Consistent marginals for the spin-(1, 1, ½, 1) Heisenberg chain of corner-sharing pentagons

Each cell n ∈ ℤ has spins aₙ, bₙ, cₙ and dₙ of lengths 1, 1, ½ and 1 (ħ = 1), and

H = Σₙ [aₙ·bₙ + bₙ·dₙ + dₙ·aₙ₊₁ + 0.5 (aₙ·cₙ + cₙ·aₙ₊₁)].

Bound the ground-state energy per cell, e, by requiring a cluster's density matrix to look translation invariant.

Gaps and percentages come from the printed, rounded numbers, unless stated otherwise.

On the consecutive sites a₁, b₁, c₁, d₁, a₂, b₂ (written a₁…b₂), sharing each term equally among its copies gives

K = (1/2) (a₁·b₁ + a₂·b₂ + a₁·c₁ + c₁·a₂) + b₁·d₁ + d₁·a₂,

whose translates add up to H. The lowest sectors of K begin at −4.6876 for total spin ½ (21 multiplets), −4.340 for 3/2 (30) and −3.377 for 5/2 (25). So e ≥ −4.6876 (bounds are verified and rounded outwards). Averaged over translations, the true state has the same reduced density matrix (marginal) on a₁b₁ and a₂b₂, and minimizing ⟨K⟩ under that condition raises the bound to −4.6569. To see what matters, each row below requires one more operator to have the same mean on all its copies in the cluster. Each was picked for its gain and simplicity, from up to 13 tried at that step.

operator | copies' means in the previous optimal density matrix | e ≥ | part of the full gain so far
aₙ·bₙ | −1.22, −1.46 | −4.6612 | 86%
(aₙ·bₙ)² | 2.10, 2.19 | −4.6569 | 100%

The multipliers of these conditions add terms that cancel between translates. Rounded, they give the certificate

K′ = 0.5 a₁·b₁ + 0.5 a₂·b₂ + b₁·d₁ + d₁·a₂ + 0.5 a₁·c₁ + 0.5 c₁·a₂ − 0.1 (a₁·b₁)² + 0.1 (a₂·b₂)².

The lowest sectors of K′ begin at −4.6571 for total spin ½, −4.396 for 3/2 and −3.375 for 5/2. So e ≥ −4.6571. The last row's −4.6569 uses the multipliers before rounding, in a separate certificate.

On a₁…c₂, equal shares give −4.5276, and equal marginals on a₁b₁c₁ and a₂b₂c₂ give −4.4385.

operator | copies' means in the previous optimal density matrix | e ≥ | part of the full gain so far | lost if only this row is dropped (from unrounded values)
bₙ·cₙ | −0.35, 0.48 | −4.5003 | 31% | 22%
aₙ·cₙ | −0.96, −0.31 | −4.4560 | 80% | 4%
{bₙ·aₙ, aₙ·cₙ} (anticommutator) | 0.55, 0.27 | −4.4410 | 97% | 7%
{aₙ·bₙ, bₙ·cₙ} (anticommutator) | −0.117, −0.047 | −4.4400 | 98% | 1%

Rounded, the multipliers of these conditions give

K″ = 0.5 a₁·b₁ + 0.5 a₂·b₂ + b₁·d₁ + d₁·a₂ + 0.36 a₁·c₁ + 0.14 a₂·c₂ + 0.5 c₁·a₂ − 0.28 b₁·c₁ + 0.28 b₂·c₂ + 0.08 {b₁·a₁, a₁·c₁} − 0.08 {b₂·a₂, a₂·c₂} − 0.02 {a₁·b₁, b₁·c₁} + 0.02 {a₂·b₂, b₂·c₂}.

The lowest sectors of K″ begin at −4.44604 for total spin 0, −4.442 for 1 and −4.437 for 2. So e ≥ −4.4461. The last row's −4.4400 uses the multipliers before rounding, and the full −4.4385 uses all the conditions, in separate certificates.

Matrix-product states of bond dimension χ give e ≤ −4.102 (χ = 2), −4.223 (χ = 4), −4.321 (χ = 8), −4.332 (χ = 16) and −4.33599 (χ = 32). The best product state found has −3.09017, so the correlation energy is about 1.24582. The table's three lower bounds impose no condition, equal means for the terms of H, and equal marginals. The gap from the third to −4.33599 is given relative to the correlation energy.

best cluster tried of each length | states | no condition | terms of H | marginals | gap | time
a₁…a₂ | 162 | −4.706 | −4.706 | −4.706 | 30% | 0.2 s
a₁…b₂ | 486 | −4.6876 | −4.6612 | −4.6569 | 26% | 0.3 s
a₁…c₂ | 972 | −4.5276 | −4.525 | −4.4385 | 8.2% | 0.5 s
a₁…d₂ | 2916 | −4.695 | −4.525 | −4.422 | 6.9% | 2 s
c₁…c₃ | 5832 | −4.729 | −4.484 | −4.410 | 5.9% | 6 s

Hence −4.410 ≤ e ≤ −4.33599. The lower bound comes from the marginals on c₁…c₃, by a separate certificate that is not printed. On c₁…c₃, operators outside H close 50% of the gap left at −4.484.

uncertified mean | optimum on 6 spins | on 9 | trial state
aₙ·bₙ | −1.341 | −1.373 | −1.339
bₙ·dₙ | −1.395 | −1.433 | −1.393
dₙ·aₙ₊₁ | −1.455 | −1.373 | −1.339
aₙ·cₙ | −0.977 | −0.230 | −0.265
cₙ·aₙ₊₁ | 0.046 | −0.230 | −0.265
(aₙ·bₙ)² | 2.164 | 2.376 | 2.272

The optimum has entropy 1.00 bits on a₁…b₂ but 2.09 on a₁b₁, a drop that no translation-invariant state can have. On c₁…c₃ the drop is 1.8 bits.

With coefficient g on O = aₙ·cₙ + cₙ·aₙ₊₁, equal marginals within c₁…c₃ and freshly optimized trial states with χ ≤ 16 give:

g | e ≥ | e ≤ | product state | gap | ⟨O⟩ at the optimum | in the trial state
0.25 | −4.332 | −4.234 | −3.023 | 8.1% | −0.188 | −0.252
0.5 | −4.410 | −4.332 | −3.09017 | 6.3% | −0.460 | −0.520
0.75 | −4.558 | −4.490 | −3.194 | 5.2% | −0.746 | −0.733
1 | −4.783 | −4.697 | −3.328 | 6.3% | −0.994 | −0.901
1.5 | −5.321 | −5.200 | −3.660 | 7.9% | −1.152 | −1.095